Effective mass along ∇z from the ground state's density, in a hexagonal lattice with space group P321

In the infinite continuum, H = −∇² + (∇²√ρ)/√ρ has ground state √ρ, where

ρ = 1 + 0.25 C₁ + 0.25 C₂
C₁ = cos(x − z) + cos(y + z) + cos(x − y + z)
C₂ = [sin(2x − y) − sin(x − 2y) − sin(x + y)] cos z

The coordinates are the phases of the reciprocal basis vectors, in which ∇² = ∂x² + ∂x∂y + ∂y² + 0.5∂z². For small k along ∇z the lowest band is φ|k|². Bound φ = m/m*, which is also a mean-field condensate's superfluid fraction at this density.

Bounds are rounded outwards (lower ones down, upper ones up). Percentages come from the printed numbers.

For periodic u, the state √ρ exp(iκ(z + u)) has energy κ²J, where J = ⟨ρ|∇(z + u)|²⟩ is a mean over the cell. The best u is exact to order κ², so φ = min J/0.5. Subdividing the cell proves 0.24 ≤ ρ ≤ 1.76, so φ ≥ 0.24. By Cauchy–Schwarz, any conserved current also gives a lower bound. A uniform one gives φ ≥ 1/⟨1/ρ⟩ ≥ 0.83, and straight streamlines (Leggett) the mean of each line's harmonic mean, φ ≥ 0.84. At fixed z, ρ averages to 1, so no u(z) improves on φ ≤ 1.

Any u has a residual r = ∇·ρ∇(z + u), and correcting it would lower J by exactly ⟨r (−∇·ρ∇)⁻¹ r⟩. Replacing ρ there by its extremes puts the minimum between J − R/0.24 and J − R/1.76, where R = ⟨r (−∇²)⁻¹ r⟩. These eleven waves are needed, with −∇²f = tf:

wave | t | mean square
f₁ = sin(x − z) − sin(y + z) − sin(x − y + z) | 1.5 | 3/2
f₂ = [sin(2x − y) − sin(x − 2y) − sin(x + y)] sin z | 3.5 | 3/4
f₃ = sin 2z | 2 | 1/2
f₄ = sin(x + 2z) − sin(y − 2z) − sin(x − y − 2z) | 3 | 3/2
f₅ = [cos(2x − y) + cos(x − 2y) + cos(x + y)] sin 2z | 5 | 3/4
f₆ = sin(2x − 2z) − sin(2y + 2z) − sin(2x − 2y + 2z) | 6 | 3/2
f₇ = cos(3x − 2y) − cos(3x − y) − cos(2x − 3y) + cos(2x + y) + cos(x − 3y) − cos(x + 2y) | 7 | 3
f₈ = cos(3x − 2y + 2z) − cos(3x − y − 2z) − cos(2x − 3y + 2z) + cos(2x + y − 2z) + cos(x − 3y − 2z) − cos(x + 2y + 2z) | 9 | 3
f₉ = sin(3x + 2z) − sin(3y − 2z) − sin(3x − 3y − 2z) | 11 | 3/2
f₁₀ = sin(3x − 2z) − sin(3y + 2z) − sin(3x − 3y + 2z) | 11 | 3/2
f₁₁ = [cos(4x − 2y) + cos(2x − 4y) + cos(2x + 2y)] sin 2z | 14 | 3/4

∇z·∇C₁ = 0.5 f₁ and ∇z·∇C₂ = −0.5 f₂. So u = 0 has r = 0.125 f₁ − 0.125 f₂ and R = 0.125²×(3/2)/1.5 + 0.125²×(3/4)/3.5 ≈ 0.01897, giving 0.841 ≤ φ ≤ 0.979. Next vary u in f₁ and f₂.

−∇·(C₁∇f₁) = −(3/2) f₄ + (3/2) f₆
−∇·(C₂∇f₁) = (5/8) f₇ + (7/8) f₈
−∇·(C₁∇f₂) = (9/8) f₇ − (11/8) f₈
−∇·(C₂∇f₂) = (3/4) f₃ − (5/4) f₅ + (11/8) f₉ − (11/8) f₁₀ − (7/4) f₁₁

With coefficients c₁ and c₂, J = 0.5 − 0.375 c₁ + 0.1875 c₂ + 2.25 c₁² + 2.625 c₂². Near its minimum, u = 0.083 f₁ − 0.036 f₂ has J ≈ 0.48103 and
r = 0.0005 f₁ + 0.001 f₂ + 0.00675 f₃ + 0.031125 f₄ − 0.01125 f₅ − 0.031125 f₆ − 0.00284375 f₇ − 0.03053125 f₈ + 0.012375 f₉ − 0.012375 f₁₀ − 0.01575 f₁₁.
Then R ≈ 0.001127 (its largest parts being 43% from f₄, 28% from f₈ and 21% from f₆), so 0.9526 ≤ φ ≤ 0.9608. The best u has the symmetry of ∇z·∇ρ, and all such waves up to a cutoff give:

symmetrized waves in u | J/0.5 ≤ | φ ≥ | φ ≤ | width/(1 − φ) | time
9 with t ≤ 3.5 | 0.9611 | 0.9551 | 0.9603 | 13% | 1 ms
21 with t ≤ 7 | 0.9604 | 0.9567 | 0.9599 | 7.9% | 1 ms
47 with t ≤ 11.5 | 0.95950 | 0.95896 | 0.95942 | 1.1% | 6 ms
104 with t ≤ 20 | 0.95937 | 0.95924 | 0.95936 | 0.30% | 2 ms
231 with t ≤ 33.5 | 0.9593361 | 0.9593259 | 0.9593347 | 0.022% | 13 ms
467 with t ≤ 54 | 0.95933313 | 0.95933202 | 0.95933298 | 0.0024% | 27 ms

So 1.0423909 ≤ m*/m ≤ 1.0423920. Second order in ρ − 1 gives 1 − 0.01897/0.5, which is provably too high, by about 6.7% of 1 − φ. Along ∇x, φ lies in [0.9434, 0.9438], so that direction is heavier.

Changing the modulation gives:

ρ | second order | certified φ
1 + 0.125 C₁ + 0.125 C₂ | 0.9905 | [0.9903, 0.9904]
1 + 0.25 C₂ | 0.9933 | [0.9931, 0.9932]
1 + 0.25 C₁ | 0.9688 | [0.9670, 0.9671]